The best order of 8 unequal screened charges in a linear harmonic trap

8 classical particles move on the x axis: 5 of kind A (charge q = 1, trap energy 0.5x²), 2 of kind B (charge q = 2, trap energy 0.5x²) and 1 of kind C (charge q = 4, trap energy 0.5x²). A pair at distance r adds qq′ exp(−r)/r. Find the order in the ground state, and enclose its energy E₀.

Bounds, including the cost of other orders, are rounded outwards (lower ones down, upper ones up), and the closest rival's energy down and its slack up. Percentages come from the printed bounds.

Clusters first. Write each trap energy as kx²/2. The k total 8, so Lagrange's identity bounds the trap energy below by Σ_pairs kk′r²/16, and each pair can be minimized alone.
pair | number | energy | best r | minimum
AA | 10 | (1/16)r² + exp(−r)/r | 1.61 | 0.2862
AB | 10 | (1/16)r² + 2 exp(−r)/r | 1.905 | 0.3831
AC | 5 | (1/16)r² + 4 exp(−r)/r | 2.231 | 0.5037
BB | 1 | (1/16)r² + 4 exp(−r)/r | 2.231 | 0.5037
BC | 2 | (1/16)r² + 8 exp(−r)/r | 2.586 | 0.6510
So E₀ ≥ 11.01. The sum of a triple's three such pair energies has the minimum (certified as below) AAA 1.077 (×10), AAB 1.283 (×20), AAC 1.538 (×10), BAB 1.505 (×5), BAC 1.777 (×10), BBC 2.301 (×1). Each pair lies in 6 triples, and dividing the total by 6 gives E₀ ≥ 13.23. The 70 clusters of 4, divided by 15, give 15.03. The 56 clusters of 5, divided by 20, give 16.57.

In a fixed order each pair energy is convex in x′ − x, so it lies above its tangent at trial positions, a constant force qq′ e⁻ʳ(1 + r)/r². The particles then decouple. With G the net force on one from the others, minimizing kx²/2 − Gx gives E ≥ E_trial − Σ (kx − G)²/(2k) for that whole order. Take BBAAAAAC at −2.69, −1.57, −0.8, −0.24, 0.3, 0.85, 1.46, 2.68. For each later particle, a row gives the distance, the pair energy and the force on that particle.
B₁ | 1.12, 1.1653, 2.206 | 1.89, 0.1599, 0.244 | 2.45, 0.0704, 0.099 | 2.99, 0.0336, 0.045 | 3.54, 0.0164, 0.021 | 4.15, 0.0076, 0.009 | 5.37, 0.0069, 0.008
B₂ | 0.77, 1.2026, 2.764 | 1.33, 0.3977, 0.697 | 1.87, 0.1648, 0.253 | 2.42, 0.0735, 0.104 | 3.03, 0.0319, 0.042 | 4.25, 0.0269, 0.033
A₃ | 0.56, 1.02, 2.841 | 1.1, 0.3026, 0.578 | 1.65, 0.1164, 0.187 | 2.26, 0.0462, 0.067 | 3.48, 0.0354, 0.046
A₄ | 0.54, 1.0792, 3.078 | 1.09, 0.3085, 0.591 | 1.7, 0.1075, 0.171 | 2.92, 0.0739, 0.099
A₅ | 0.55, 1.049, 2.956 | 1.16, 0.2702, 0.503 | 2.38, 0.1555, 0.221
A₆ | 0.61, 0.8907, 2.351 | 1.83, 0.3506, 0.542
A₇ | 1.22, 0.968, 1.761
particle | G | kx | slack
B₁ | −2.632 | −2.69 | 0.0017
B₂ | −1.687 | −1.57 | 0.0068
A₃ | −0.711 | −0.8 | 0.0040
A₄ | −0.302 | −0.24 | 0.0019
A₅ | 0.274 | 0.3 | 0.00034
A₆ | 0.966 | 0.85 | 0.0067
A₇ | 1.382 | 1.46 | 0.0030
C₈ | 2.71 | 2.68 | 0.00045
The rows' pair energies sum to 1.4601 + 1.8974 + 1.5206 + 1.5691 + 1.4747 + 1.2413 + 0.968, and the trap adds 10.2626. The minimum for BBAAAAAC is therefore in [20.368, 20.394].

trial for BBAAAAAC | lower | upper | gap/E₀
equal spacing 0.8 from −2.8, matched to the equilibrium | −15 | 24 | 191%
equilibrium rounded to 0.1 | 18.8 | 20.5 | 8.3%
equilibrium rounded to 0.01 | 20.368 | 20.394 | 0.13%
equilibrium rounded to 0.001 | 20.392816 | 20.392886 | 0.00034%
Measured from the final upper bound, the cluster bounds leave 46%, 35%, 26% and 19%.

The closest rival, BAAAAABC, taken at −2.47, −1.53, −0.93, −0.37, 0.17, 0.72, 1.5, 2.91, has the unbalanced forces −0.017, 0.009, 0.092, −0.095, −0.051, 0.136, −0.067, −0.007, so it can't go below its energy less its slack, 20.506 − 0.022 = 20.484. Certifying all 84 orders (up to reflection) at their equilibria, in interval arithmetic, took 0.2 s. The table has the lowest 14 and the highest two.
rank | order | spacings | E, at least
1 | BBAAAAAC | 1.11, 0.78, 0.56, 0.54, 0.55, 0.60, 1.23 | 20.392882
2 | BAAAAABC | 0.94, 0.60, 0.55, 0.54, 0.56, 0.77, 1.41 | 20.505
3 | BABAAAAC | 0.94, 0.75, 0.71, 0.54, 0.55, 0.60, 1.22 | 20.836
4 | BAAAABAC | 0.94, 0.60, 0.55, 0.54, 0.71, 0.75, 1.23 | 20.891
5 | BAABAAAC | 0.94, 0.60, 0.70, 0.69, 0.56, 0.60, 1.22 | 21.053
6 | BAAABAAC | 0.94, 0.60, 0.55, 0.69, 0.70, 0.60, 1.22 | 21.070
7 | ABAAAABC | 0.85, 0.78, 0.56, 0.54, 0.55, 0.77, 1.41 | 21.39
8 | ABAAABAC | 0.85, 0.77, 0.55, 0.54, 0.71, 0.75, 1.22 | 21.79
9 | ABBAAAAC | 0.84, 0.94, 0.71, 0.54, 0.55, 0.60, 1.22 | 21.81
10 | BAAAAACB | 0.94, 0.60, 0.55, 0.54, 0.56, 1.00, 1.33 | 21.82
11 | AABAAABC | 0.70, 0.74, 0.71, 0.54, 0.55, 0.77, 1.40 | 21.90
12 | ABAABAAC | 0.84, 0.77, 0.56, 0.69, 0.70, 0.60, 1.22 | 21.98
13 | ABABAAAC | 0.84, 0.78, 0.70, 0.69, 0.55, 0.60, 1.22 | 21.98
14 | AAAAABBC | 0.70, 0.59, 0.55, 0.54, 0.70, 0.94, 1.40 | 22.12
83 | AAACBBAA | 0.67, 0.58, 0.87, 1.06, 0.86, 0.71, 0.67 | 27.05
84 | AAABCBAA | 0.67, 0.57, 0.67, 1.05, 1.07, 0.71, 0.67 | 27.17
The first equilibrium's energy is at most 20.392883. So 20.392882 ≤ E₀ ≤ 20.392883, and the ground state is BBAAAAAC. Any inequivalent order costs at least 0.11 more, about 0.54% of E₀.